A quadrilateral in the magnetic field B = 4

The vertices are (0, 0), (3, 0), (4, 2) and (3, 3). Bound the lowest eigenvalue λ₁ of the continuum (−i∇ − A)², with curl A = B and hard walls.

Bounds, including that on |A|, are rounded outwards (lower ones down, upper ones up). Percentages come from the printed bounds.

The flux is 4×6/2π = 3.82 quanta. Take A = B(0.2x − 0.5y, 0.5x − 0.2y − 0.9).

corner | A/B | squared
(0, 0) | (0, −0.9) | 0.81
(3, 0) | (0.6, 0.6) | 0.72
(4, 2) | (−0.2, 0.7) | 0.53
(3, 3) | (−0.9, 0) | 0.81

So |A| ≤ 0.9B, and by the triangle inequality no √λₙ moves faster than 0.9 per unit of B. If the bound so carried for level n exceeds Ritz value n − 1, Lehmann–Goerisch restores tight lower bounds below n. Each step thus spends at least one level. At B = 0, where Lehmann–Goerisch starts the chain from Liu's bound on a higher level, 3.9636 ≤ λ₁ ≤ 3.9637. Each row carries one bound to the next field, checks it against the Ritz value below it, and encloses λ₁ there.

at the old B | new B | carried bound | Ritz | λ₁
λ₂₇ ≥ 68.94 | 0.02 | (√68.94 − 0.018)² ≥ 68.64 | λ₂₆ ≤ 68.07 | 3.963 to 3.964
λ₂₅ ≥ 65.30 | 0.14 | (√65.30 − 0.108)² ≥ 63.56 | λ₂₄ ≤ 62.16 | 3.965 to 3.966
λ₂₃ ≥ 60.65 | 0.16 | (√60.65 − 0.018)² ≥ 60.36 | λ₂₂ ≤ 58.26 | 3.965 to 3.966
λ₂₂ ≥ 57.49 | 0.18 | (√57.49 − 0.018)² ≥ 57.21 | λ₂₁ ≤ 56.47 | 3.966 to 3.967
λ₂₁ ≥ 55.25 | 0.26 | (√55.25 − 0.072)² ≥ 54.18 | λ₂₀ ≤ 53.08 | 3.969 to 3.970
λ₂₀ ≥ 52.65 | 0.28 | (√52.65 − 0.018)² ≥ 52.38 | λ₁₉ ≤ 51.71 | 3.969 to 3.970
λ₁₉ ≥ 51.08 | 0.46 | (√51.08 − 0.162)² ≥ 48.79 | λ₁₈ ≤ 47.84 | 3.980 to 3.981
λ₁₈ ≥ 47.47 | 0.52 | (√47.47 − 0.054)² ≥ 46.72 | λ₁₇ ≤ 46.11 | 3.985 to 3.986
λ₁₇ ≥ 45.69 | 0.62 | (√45.69 − 0.09)² ≥ 44.48 | λ₁₆ ≤ 43.94 | 3.994 to 3.995
λ₁₆ ≥ 43.65 | 0.74 | (√43.65 − 0.108)² ≥ 42.23 | λ₁₅ ≤ 41.88 | 4.007 to 4.008
λ₁₅ ≥ 41.54 | 0.94 | (√41.54 − 0.18)² ≥ 39.25 | λ₁₄ ≤ 38.97 | 4.033 to 4.034
λ₁₄ ≥ 38.58 | 1.12 | (√38.58 − 0.162)² ≥ 36.59 | λ₁₃ ≤ 36.40 | 4.063 to 4.064
λ₁₃ ≥ 36.07 | 1.3 | (√36.07 − 0.162)² ≥ 34.15 | λ₁₂ ≤ 33.99 | 4.097 to 4.098
λ₁₂ ≥ 33.67 | 1.42 | (√33.67 − 0.108)² ≥ 32.42 | λ₁₁ ≤ 32.08 | 4.123 to 4.124
λ₁₁ ≥ 32.00 | 1.76 | (√32.00 − 0.306)² ≥ 28.63 | λ₁₀ ≤ 28.38 | 4.207 to 4.208
λ₁₀ ≥ 28.31 | 1.98 | (√28.31 − 0.198)² ≥ 26.24 | λ₉ ≤ 26.08 | 4.271 to 4.272
λ₉ ≥ 25.97 | 2.04 | (√25.97 − 0.054)² ≥ 25.42 | λ₈ ≤ 25.24 | 4.290 to 4.291
λ₈ ≥ 25.17 | 2.58 | (√25.17 − 0.486)² ≥ 20.52 | λ₇ ≤ 20.31 | 4.482 to 4.483
λ₇ ≥ 20.28 | 2.68 | (√20.28 − 0.09)² ≥ 19.47 | λ₆ ≤ 19.38 | 4.522 to 4.524
λ₆ ≥ 19.32 | 3.14 | (√19.32 − 0.414)² ≥ 15.85 | λ₅ ≤ 15.68 | 4.725 to 4.726
λ₅ ≥ 15.66 | 3.36 | (√15.66 − 0.198)² ≥ 14.13 | λ₄ ≤ 14.00 | 4.832 to 4.833
λ₄ ≥ 13.98 | 3.96 | (√13.98 − 0.54)² ≥ 10.23 | λ₃ ≤ 10.10 | 5.154 to 5.155
λ₃ ≥ 10.09 | 4 | (√10.09 − 0.036)² ≥ 9.862 | λ₂ ≤ 7.212 | 5.17741 to 5.17745

After 23 steps with 581 quintic functions (7.2 s), 5.17741 ≤ λ₁ ≤ 5.17745, a width of 0.0033% of the magnetic shift, which is about 5.17745 − 3.9636 = 1.21385. Also 7.211 ≤ λ₂ ≤ 7.212. The Landau bound λ₁ ≥ B reaches 77% of λ₁, and the diamagnetic bound, which is the field-free 3.9636, reaches 77%. Uncertified, the field-free state has the position covariance C ≈ [0.204, 0.089; 0.089, 0.206], so its shift B² det C/tr C ≈ 1.33 in the best linear gauge is 1.10 times the true one.